Band minimum with Raman-type spin–orbit coupling, in a hexagonal lattice with plane group p31m

A spin-½ particle in the infinite plane has H = p² + 0.5 p₁σy + 0.1 σz + V, where p₁ and p₂ are the components of −i∇ along ∇x and across it (on the side of ∇y), and

V = 0.6 C₁ − 0.6 C₂ − 0.2 C₃
C₁ = cos(2x − y) + cos(x − 2y) + cos(x + y)
C₂ = cos 2x + cos 2y + cos(2x − 2y)
C₃ = sin(3x − 2y) + sin(3x − y) − sin(2x − 3y) − sin(2x + y) − sin(x − 3y) − sin(x + 2y)

The coordinates are the phases bᵢ·r of the cell's reciprocal basis, so ∇² = ∂x² + ∂x∂y + ∂y², with energies in units of ħ²b₁²/2m. Reciprocal vectors G = (h, j) have integer entries, and |G|² = h² + hj + j². Bound its least energy E₁ over all Bloch vectors. Γ is the point k = 0.

Bounds are rounded outwards (lower ones down, upper ones up), and squared distances are rounded up. Percentages come from the printed numbers.

Term by term V ≥ −(0.6×3 + 0.6×3 + 0.2×6) = −4.8, and subdividing the cell proves V ≥ v = −2.67. First bound E₀, the least energy of p² + V, whose eigenfunction is positive and so fully symmetric.

function | t = p² | mean square
f₁ = 1 | 0 | 1
f₂ = cos x + cos y + cos(x − y) | 1 | 3/2
f₃ = cos(2x − y) + cos(x − 2y) + cos(x + y) | 3 | 3/2
f₄ = cos 2x + cos 2y + cos(2x − 2y) | 4 | 3/2
f₅ = cos(3x − 2y) + cos(3x − y) + cos(2x − 3y) + cos(2x + y) + cos(x − 3y) + cos(x + 2y) | 7 | 3
f₆ = sin(3x − 2y) + sin(3x − y) − sin(2x − 3y) − sin(2x + y) − sin(x − 3y) − sin(x + 2y) | 7 | 3
f₇ = cos 3x + cos 3y + cos(3x − 3y) | 9 | 3/2
f₈ = cos(4x − 2y) + cos(2x − 4y) + cos(2x + 2y) | 12 | 3/2
f₉ = cos(4x − 3y) + cos(4x − y) + cos(3x − 4y) + cos(3x + y) + cos(x − 4y) + cos(x + 3y) | 13 | 3
f₁₀ = sin(4x − 3y) + sin(4x − y) − sin(3x − 4y) − sin(3x + y) − sin(x − 4y) − sin(x + 3y) | 13 | 3
f₁₁ = sin(5x − 3y) + sin(5x − 2y) − sin(3x − 5y) − sin(3x + 2y) − sin(2x − 5y) − sin(2x + 3y) | 19 | 3

C₁f₁ = f₃
C₂f₁ = f₄
C₃f₁ = f₆
Vf₁ = 0.6 f₃ − 0.6 f₄ − 0.2 f₆
C₁f₃ = (3/2) f₁ + f₃ + f₇ + (1/2) f₈
C₂f₃ = f₂ + (1/2) f₅ + (1/2) f₉
C₃f₃ = −(1/2) f₆ + (1/2) f₁₀ + (1/2) f₁₁
Vf₃ = 0.9 f₁ − 0.6 f₂ + 0.6 f₃ − 0.3 f₅ + 0.1 f₆ + 0.6 f₇ + 0.3 f₈ − 0.3 f₉ − 0.1 f₁₀ − 0.1 f₁₁

Orthogonal to f₁ and f₃, p² + V ≥ t + v ≥ 1 − 2.67 = −1.67. So E = −1.744 is a lower bound if the Schur complement of p² + V − E on f₁ and f₃ is nonnegative. Each other function lowers that by at most the product of its couplings over t + v − E, which leaves [[a, b], [b, c]], with
a = 1.744 − 0.54/3.074 − 0.12/6.074 ≥ 1.5485
c = 8.016 − 0.54/0.074 − 0.3/6.074 − 0.54/8.074 − 0.135/11.074 − 0.3/12.074 − 0.03/18.074 ≥ 0.5637
|b| = |0.9 + 0.06/6.074| ≤ 0.9099
As a > 0 and ac ≥ b², E₀ ≥ −1.744. From above, f₁ + u f₃ has energy (1.8 u + 5.4 u²)/(1 + 1.5 u²), and u = −0.16 gives E₀ ≤ −0.144. More functions give −0.3511 ≤ E₀ ≤ −0.3510.

Without V the least energy is min [p² − √(0.25 p² + 0.01)] = −0.1025, so E₁ ≥ −2.773. Multiplying the minimizing spinor plane wave by that eigenfunction gives E₁ ≤ E₀ − 0.1025 ≤ −0.453. Completing squares, H = (p₁ + 0.25σy)² + p₂² − 0.0625 + 0.1σz + V. A gauge field, even a matrix one, can't bring the kinetic energy below that of the spinor's modulus, so this diamagnetic inequality gives E₁ ≥ E₀ − 0.0625 − 0.1 ≥ −0.514. Or give a share s of p² to the spin terms and the rest to V, and add the two parts' least energies. These rows include the best of s = 0.1, 0.2, …, 0.9:

s | spin part ≥ | lattice part ≥ | E₁ ≥
0.1 | −0.629 | −0.393 | −1.022
0.3 | −0.221 | −0.511 | −0.732
0.5 | −0.145 | −0.707 | −0.852

V's symmetries that keep the two axes, with the spin turned to match and time reversed for each reflection, leave 1/2 of the zone, a polygon with corners M = (1/2, 0), M′ = (−1/2, 0), K = (1/3, 1/3), K′ = (−1/3, 2/3) and K′′ = (−2/3, 1/3). Keep 218 spinor waves, and use H ≥ p² − 0.5 |p| − 2.77 on the rest, with |p| ≥ |G| − max |k|, in a Schur complement at energy 0.4, to get a lower matrix. Cut the domain into cells, and let μ be the lower matrix's least eigenvalue at k, which is at most the lowest band there. For any point c, μ − |k − c|² is concave in k, so its least value at the corners bounds the whole cell. With rounded entries, eight triangles give E₁ ≥ −0.508:

corners | μ there | c | squared distance to c | least difference
(−1/12, 1/6), M′, K′′ | −0.451, −0.414, −0.354 | (−0.26, 0.09) | 0.051, 0.088, 0.126 | −0.502
(−1/12, 1/6), K′, K′′ | −0.451, −0.354, −0.354 | (−0.29, 0.29) | 0.033, 0.128, 0.128 | −0.484
(0, 0), M′, (−1/12, 1/6) | −0.466, −0.414, −0.451 | (−0.21, 0.02) | 0.041, 0.091, 0.057 | −0.508
(1/12, 1/3), K′, (−1/12, 1/6) | −0.399, −0.354, −0.451 | (−0.14, 0.29) | 0.062, 0.107, 0.012 | −0.463
(1/12, 1/3), K, K′ | −0.399, −0.354, −0.354 | (0, 0.5) | 0.021, 0.084, 0.084 | −0.438
M, (0, 0), (−1/12, 1/6) | −0.414, −0.466, −0.451 | (0.19, 0.02) | 0.091, 0.041, 0.057 | −0.508
M, (1/12, 1/3), (−1/12, 1/6) | −0.414, −0.399, −0.451 | (0.17, 0.09) | 0.088, 0.046, 0.051 | −0.502
M, K, (1/12, 1/3) | −0.414, −0.354, −0.399 | (0.31, 0.15) | 0.031, 0.039, 0.044 | −0.445

Ritz's value at Γ gives E₁ ≤ −0.465613. The slack is the distance to the best upper bound, as a share of E₀ − E₁ ≈ 0.115. Now bisect the worst cell repeatedly, each half keeping its parent's bound if that is better. Here the corner values and distances aren't rounded.

method | E₁ ≥ | slack | time
diamagnetic | −0.514 | 42% | –
sharing, s = 0.3 | −0.732 | 232% | –
three triangles | −0.665 | 173% | 0.1 s
eight triangles | −0.506 | 35% | 0.5 s
30 triangles | −0.4693 | 3.2% | 1.9 s
120 triangles | −0.465671 | 0.050% | 7.0 s

So −0.465671 ≤ E₁ ≤ −0.465613. The spin terms gain between 1.11 and 1.12 times what they do without V. At other couplings:

spin–orbit terms times | E₀ − E₁ | without V | a near-best k
0.5 | [0.103, 0.104] | 0.100 | (0, 0)
1 | [0.114, 0.115] | 0.103 | (0, 0)
1.5 | [0.168, 0.169] | 0.158 | (0.35, 0.003)